Completing the square for LiH₈¹⁰⁺ as a centred octagon

Nucleus 1 (charge 3) is at (0,0,0); nuclei 2–9 (charge 1) are at height z = 0, 0.8 from the z axis, at azimuths 0°, 45°, …, 315°. They are held fixed. An electron in ℝ³, at distances r₁, …, r₉ from them, has H = −½Δ − 3/r₁ − 1/r₂ − … − 1/r₉ in atomic units. We bound its ground energy E from below by an inequality that holds point by point.

Bounds are rounded outwards (lower ones down, upper ones up). Gaps, and the percentages of them closed, come from the printed numbers.

For any real vector field F, ‖∇ψ + Fψ‖² ≥ 0 shows that E is at least the infimum of W = V + ½div F − ½|F|², V being H's potential. With unit vectors uᵢ pointing away from the nuclei, div uᵢ = 2/rᵢ. So F = 3u₁ + u₂ + u₃ + u₄ + u₅ + u₆ + u₇ + u₈ + u₉ cancels V exactly, but reaches |F| = 11 far away and proves only E ≥ −60.5.

The point group D₈h makes the sites within {2–9} equivalent. The distances are
site | to 1 | to 2–9
1 | – | 0.8 (×8)
2 | 0.8 | 0.612 (×2), 1.13 (×2), 1.48 (×2), 1.6

Keep those cusps but let F = Σ fᵢuᵢ weaken with tᵢ = rᵢ/(rᵢ + 0.8). Then V + ½div F = Σ [(fᵢ − Zᵢ)/rᵢ + ½uᵢ·∇fᵢ], Zᵢ being the charges. Tuning the coefficients, and then searching among round ones nearby, gives
f₁ = 3 − 1.8t₁ + 3t₁² + 2.8t₁(t₂+t₃+t₄+t₅+t₆+t₇+t₈+t₉),
f₂ = 1 − 2.7t₂ − 7.7t₂² + 2t₂t₁ + 1.5t₂(t₃+t₉) + 2.8t₂(t₄+t₈) − 1.3t₂(t₅+t₇) − 1.3t₂t₆,
and the others by symmetry. Far away every t is 1, so Σ fᵢ = 26.6 + 8×(−2.7) = 5 and W = −12.5. At some nearer points, in floating point, with W from the two rounded columns before it:
point | all tᵢ | all fᵢ | V + ½div F | ½F² | W
midway 2–3 | 0.48 0.28 0.28 0.52 0.62 0.65 0.65 0.62 0.52 | 8.37 0.44 0.44 −1.12 −1.43 −1.02 −1.02 −1.43 −1.12 | −9.976 | 4.236 | −14.212
midway 1–2 | 0.33 0.33 0.42 0.53 0.58 0.60 0.58 0.53 0.42 | 6.47 0.11 −0.45 −1.10 −1.15 −1.09 −1.15 −1.10 −0.45 | −10.993 | 3.279 | −14.272
midway 2–4 | 0.41 0.41 0.23 0.41 0.55 0.61 0.63 0.61 0.55 | 7.42 −0.39 0.61 −0.39 −1.32 −1.14 −1.00 −1.14 −1.32 | −10.972 | 2.507 | −13.479
midway 2–5 | 0.28 0.48 0.40 0.40 0.48 0.55 0.58 0.58 0.55 | 5.83 −0.82 −0.29 −0.29 −0.82 −1.12 −1.13 −1.13 −1.12 | −10.787 | 3.681 | −14.468
0.8 beyond 2, seen from the centroid | 0.67 0.50 0.60 0.69 0.74 0.75 0.74 0.69 0.60 | 13.02 −0.23 −0.95 −1.64 −1.56 −1.45 −1.56 −1.64 −0.95 | −4.999 | 7.016 | −12.015
At a nucleus W stays finite, but can depend on the direction of approach: −14.65 at 1 and −11.82 ± 1.56 at 2. The lowest value that a search finds is −14.716, at the distances 0.40, 0.60, 0.78, 0.99, 1.1, 1.1, 0.99, 0.79, 0.60 from the nuclei. Points prove nothing between them, so interval arithmetic covers space, up to symmetry, with about 400000 boxes, and proves W ≥ −14.72 in all of them and beyond. Hence E ≥ −14.72.

W is concave in the coefficients, so tuning them is a convex problem. The proved floors below come from unrounded coefficients, tuned with a penalty on their size and a margin far away to spare boxes; the last column is the optimum without those, on sample points and uncertified. If ten million boxes give no proof, the penalty is raised, and the table counts only the last try. Gaps are measured from the top of −14.4126 ≤ E ≤ −14.4043, which 20 Sturmian shells give in 2.1 s.
terms in fᵢ | coefficients | E ≥ | gap/(−E) | boxes | time | optimum
tᵢ | 2 | −17.3 | 20% | 2000 | 1.5 s | −17.3
up to tᵢ² | 4 | −16.8 | 17% | 2000 | 0.4 s | −16.7
up to tᵢ⁴ | 8 | −14.94 | 3.7% | 2000000 | 7.4 s | −14.91
up to tᵢ², tᵢtⱼ | 10 | −14.56 | 1.1% | 5000000 | 79 s | −14.54
up to tᵢ³, tᵢtⱼ | 12 | −14.485 | 0.56% | 6000000 | 106 s | −14.455
up to tᵢ⁴, tᵢtⱼ, tᵢ²tⱼ, tᵢtⱼ² | 26 | −14.432 | 0.19% | 6000000 | 98 s | −14.412

From the optimum −16.7, two more powers of tᵢ close 78% of the gap, and the products tᵢtⱼ instead close 94%. In the second row, 65% of the optimum's Lagrange multipliers sit within 0.04 of {2–9}, where W swings over −13.93 ± 2.77 with the direction. With the products that swing is ± 0.74. Leaving out one product and its symmetric partners lowers the optimum −14.54 to −14.75 for t₁t₂ (0.8 apart), but widens the fourth row's optimal gap by under a fifth for t₂t₃ (0.612 apart), t₂t₄ (1.13 apart), t₂t₅ (1.48 apart) or t₂t₆ (1.6 apart).